Proving Temple's hypothesis for ¹Σg⁺, ³Σu⁺ and ¹Σu⁺ in Be₄¹⁴⁺ (line, R = 0.8 bohr)

Two electrons move in the continuum around fixed nuclei: Be(1), Be(2), Be(3) and Be(4) lie on a line in that order, with spacing R, where R = 0.8. In atomic units Ĥ = h₁ + h₂ + 1/r₁₂, with h = −∇²/2 − 4/r_Be(1) − 4/r_Be(2) − 4/r_Be(3) − 4/r_Be(4). Energies omit the nuclear repulsion, 3·16/0.8 + 2·16/1.6 + 16/2.4 ≈ 86.667. The point group is D∞h, of whose rotations about the z axis only multiples of 45° are used to sort the states. In each of the sectors ¹Σg⁺ (totally symmetric), ³Σu⁺ (transforming like z) and ¹Σu⁺, the levels are E₀ ≤ E₁ ≤ …, with each multiplet counted once. How much repulsion must a bound on E₁ keep for Temple's inequality to bound E₀?

Bounds are rounded outwards (lower ones and ρ down, upper ones up). Gaps and widths come from the printed numbers, and the gaps are rounded up.

For a normalized ψ of K symmetrized correlated Gaussians, λ = ⟨Ĥ⟩ is an upper bound and r = (Ĥ − λ)ψ is the residual. If λ < ρ ≤ E₁, then (Ĥ − E₀)(Ĥ − ρ) ≥ 0, which gives Temple's E₀ ≥ λ − ‖r‖²/(ρ − λ). Even with half its kinetic energy, h is certified to stay above −35. So with T the electrons' kinetic energy and any s > 0, Ĥ + c ≥ (T + s)/2 for c = 70 + s/2. Dividing the product by Ĥ + c discounts the residual's short wavelengths, and gives the weighted bound E₀ ≥ λ − μ(ρ + c)/(ρ − λ) for a certified μ ≥ 2⟨r|(T + s)⁻¹|r⟩. Both norms are rounded up far enough to cover the rounding of λ.

The states of h below −6.5 are counted by the eigenvalues above 1 of its Birman–Schwinger kernel. Expanding that in 2024 Sturmians, with a bound on the rest, shows that eigenvalue number 24 is at most 0.981, so there are only 23: 5×σg + 4×σu + 3×πu + 2×πg + δg + δu. Gaussian orbitals |i⟩ approximate those, and 2×σg + πg + σu more, marked °, allow for correlation. Bounds on their residuals prove h ≥ Σ eᵢ|i⟩⟨i| − 6.5(1 − P), where P projects on all 28. These are the main ones used below, with their radius about the centre of charge, their mean inverse distance from each kind of centre (which shows where they sit) and their e:

orbital | √⟨r²⟩ | ⟨1/r_Be(1)⟩ | ⟨1/r_Be(2)⟩ | e
1σg | 0.570 | 0.98 | 2.64 | −21.463
1σu | 0.784 | 1.29 | 2.32 | −19.523
2σg | 1.16 | 2.17 | 1.15 | −16.864
2σu | 1.11 | 2.02 | 1.59 | −15.874
4σg | 1.1 | 1.19 | 1.40 | −9.401
4σu | 1.8 | 0.90 | 0.88 | −7.538
5σu° | 1.3 | 1.55 | 1.72 | −3.946

Without repulsion a configuration has its bare energy, the sum of its e. A state with an electron outside P is only known to lie above −21.463 − 6.5 = −27.963, a ceiling on every bound from these orbitals. Bazley's projection restores part of the repulsion: by Cauchy–Schwarz, 1/r₁₂ is at least the operator that is (Q r₁₂ Q)⁻¹ on a set Q of configurations and 0 elsewhere, so that replacement lowers every level. A bound is set either by an eigenvalue of the matrix inside Q or by something left outside. Q starts from the lowest two configurations. Each later step adds the lowest one outside if that holds the bound down, and otherwise the one that gains most at that step. The first few give a certificate: with their bare energies D on a diagonal and a rounded matrix M ≥ Q r₁₂ Q, completing squares in D + M⁻¹ − x leaves as many negative ones as there are eigenvalues below x. That is done with the exact M⁻¹ and shown rounded, without terms under 0.0005, and rounding M and x can leave it a little below the table's row for the same configurations. The conclusions use each table's last row, and not these short certificates. Each table also shows how far below λ the two bounds on E₀ fall with that ρ, rounded up.

¹Σg⁺ has 7·8/2 (σg⊗σg) + 5·6/2 (σu⊗σu) + 3·4/2 (πu⊗πu) + 3·4/2 (πg⊗πg) + 1·2/2 (δg⊗δg) + 1·2/2 (δu⊗δu) = 57 configurations. With K = 256 (45 s), λ = −41.177393, ‖r‖² = 1.83, s = 10, c = 75 and μ = 1.97×10⁻⁵.

added to Q | its bare energy | ρ set by | ρ | ρ − λ | Temple gap | weighted gap
nothing |  | (1σu)² | −39.05 | 2.127393 | 0.861 | 0.000333
(1σg)² | −21.463 − 21.463 = −42.926 | (1σu)² | −39.05 | 2.127393 | 0.861 | 0.000333
(1σu)² | −19.523 − 19.523 = −39.046 | 1σg 2σg | −38.33 | 2.847393 | 0.643 | 0.000254
1σg 2σg | −21.463 − 16.864 = −38.327 | Q's matrix | −37.91 | 3.267393 | 0.561 | 0.000224
1σu 2σu | −19.523 − 15.874 = −35.397 | Q's matrix | −37.82 | 3.357393 | 0.546 | 0.000219
(2σg)² | −16.864 − 16.864 = −33.728 | Q's matrix | −37.81 | 3.367393 | 0.544 | 0.000218
(2σu)² | −15.874 − 15.874 = −31.748 | Q's matrix | −37.78 | 3.397393 | 0.539 | 0.000216
all 57 |  | Q's matrix | −37.68 | 3.497393 | 0.524 | 0.000211

Dropping the repulsion already gives ρ > λ. For the first three, with x = −37.907:

rows of M | rows of M⁻¹, to four decimals | diagonal of D + M⁻¹ − x
0.720  −0.245  0.202 | 1.5588  0.3407  −0.1923 | −3.4602
−0.245  0.969  −0.269 | 0.3407  1.1774  0.2135 | 0.0384
0.202  −0.269  1.161 | −0.1923  0.2135  0.9442 | 0.5242

The quadratic form is about −3.460(v₁ − 0.098v₂ + 0.056v₃)² + 0.535(v₃ + 0.364v₂)² + 0.0012v₂². Outside Q nothing is below 1σu 2σu at −35.397, so E₁ ≥ −37.907.

³Σu⁺ has 7·5 (σg⊗σu) + 3·3 (πu⊗πg) + 1·1 (δg⊗δu) = 45 configurations. With K = 256 (52 s), λ = −39.962703, ‖r‖² = 1.91, s = 10, c = 75 and μ = 1.79×10⁻⁵.

added to Q | its bare energy | ρ set by | ρ | ρ − λ | Temple gap | weighted gap
nothing |  | 1σg 2σu | −37.34 | 2.622703 | 0.729 | 0.000258
1σg 1σu | −21.463 − 19.523 = −40.986 | 1σg 2σu | −37.34 | 2.622703 | 0.729 | 0.000258
1σg 2σu | −21.463 − 15.874 = −37.337 | Q's matrix | −36.44 | 3.522703 | 0.543 | 0.000196
1σu 4σg | −19.523 − 9.401 = −28.924 | Q's matrix | −36.42 | 3.542703 | 0.540 | 0.000195
1σg 4σu | −21.463 − 7.538 = −29.001 | Q's matrix | −36.40 | 3.562703 | 0.537 | 0.000194
1σg 5σu° | −21.463 − 3.946 = −25.409 | 1σu 2σg | −36.39 | 3.572703 | 0.535 | 0.000194
1σu 2σg | −19.523 − 16.864 = −36.387 | Q's matrix | −36.39 | 3.572703 | 0.535 | 0.000194
all 45 |  | Q's matrix | −36.37 | 3.592703 | 0.532 | 0.000193

Dropping the repulsion already gives ρ > λ. For the first three, with x = −36.412:

rows of M | rows of M⁻¹, to four decimals | diagonal of D + M⁻¹ − x
1.107  −0.211  −0.097 | 0.9477  0.1869  0.1000 | −3.6263
−0.211  1.154  −0.157 | 0.1869  0.9189  0.1339 | −0.0061
−0.097  −0.157  1.213 | 0.1000  0.1339  0.8497 | 8.3377

The quadratic form is about 8.338(v₃ + 0.012v₁ + 0.016v₂)² − 3.627(v₁ − 0.051v₂)² + 0.0013v₂². Outside Q nothing is below 1σu 2σg at −36.387, so E₁ ≥ −36.412.

¹Σu⁺ has 7·5 (σg⊗σu) + 3·3 (πu⊗πg) + 1·1 (δg⊗δu) = 45 configurations. With K = 256 (49 s), λ = −38.921448, ‖r‖² = 2.34, s = 10, c = 75 and μ = 2.79×10⁻⁵.

added to Q | its bare energy | ρ set by | ρ | ρ − λ | Temple gap | weighted gap
nothing |  | 1σg 2σu | −37.34 | 1.581448 | 1.48 | 0.000665
1σg 1σu | −21.463 − 19.523 = −40.986 | 1σg 2σu | −37.34 | 1.581448 | 1.48 | 0.000665
1σg 2σu | −21.463 − 15.874 = −37.337 | 1σu 2σg | −36.39 | 2.531448 | 0.925 | 0.000426
1σu 2σg | −19.523 − 16.864 = −36.387 | Q's matrix | −36.30 | 2.621448 | 0.893 | 0.000412
1σg 4σu | −21.463 − 7.538 = −29.001 | Q's matrix | −36.28 | 2.641448 | 0.886 | 0.000409
1σg 5σu° | −21.463 − 3.946 = −25.409 | Q's matrix | −36.26 | 2.661448 | 0.880 | 0.000407
2σg 2σu | −16.864 − 15.874 = −32.738 | Q's matrix | −36.25 | 2.671448 | 0.876 | 0.000405
all 45 |  | Q's matrix | −36.17 | 2.751448 | 0.851 | 0.000394

Dropping the repulsion already gives ρ > λ. For the first three, with x = −36.296:

rows of M | rows of M⁻¹, to four decimals | diagonal of D + M⁻¹ − x
0.618  −0.260  0.081 | 1.7948  0.4276  0.0242 | −2.8952
−0.260  1.114  −0.399 | 0.4276  1.1424  0.4046 | 0.1014
0.081  −0.399  1.041 | 0.0242  0.4046  1.1138 | 1.0228

The quadratic form is about −2.895(v₁ − 0.148v₂ − 0.008v₃)² + 1.023(v₃ + 0.399v₂)² + 0.0017v₂². Outside Q nothing is below 2σg 2σu at −32.738, so E₁ ≥ −36.296.

Below, E₀ is enclosed by λ and the smallest gap. Separate Ritz calculations bound E₁ from above. The width of E₀'s enclosure is given relative to the ionization energy (the ion's ground energy, from a separate trial function, less this level's upper bound: −21.459 + 41.177 = 19.718 for ¹Σg⁺, −21.459 + 39.962 = 18.503 for ³Σu⁺, −21.459 + 38.921 = 17.462 for ¹Σu⁺).

sector | leading configurations of E₀ → E₁ (uncertified) | E₀ | width | E₁ | E₁ − E₀
¹Σg⁺ | (1σg)² (96%) → (1σu)² (80%) | [−41.177604, −41.177393] | 0.0011% | [−37.68, −37.532] | [3.497, 3.646]
³Σu⁺ | 1σg 1σu (99%) → 1σg 2σu (95%) | [−39.962896, −39.962703] | 0.0010% | [−36.37, −36.326] | [3.592, 3.637]
¹Σu⁺ | 1σg 1σu (94%) → 1σg 2σu (74%) | [−38.921842, −38.921448] | 0.0023% | [−36.17, −36.037] | [2.751, 2.885]

The lowest triplet is ³Σu⁺, as the same methods give ³Σg⁺ ≥ −37.431, ³Πu ≥ −32.700, ³Πg ≥ −31.055 and at least −28.939 in every other sector.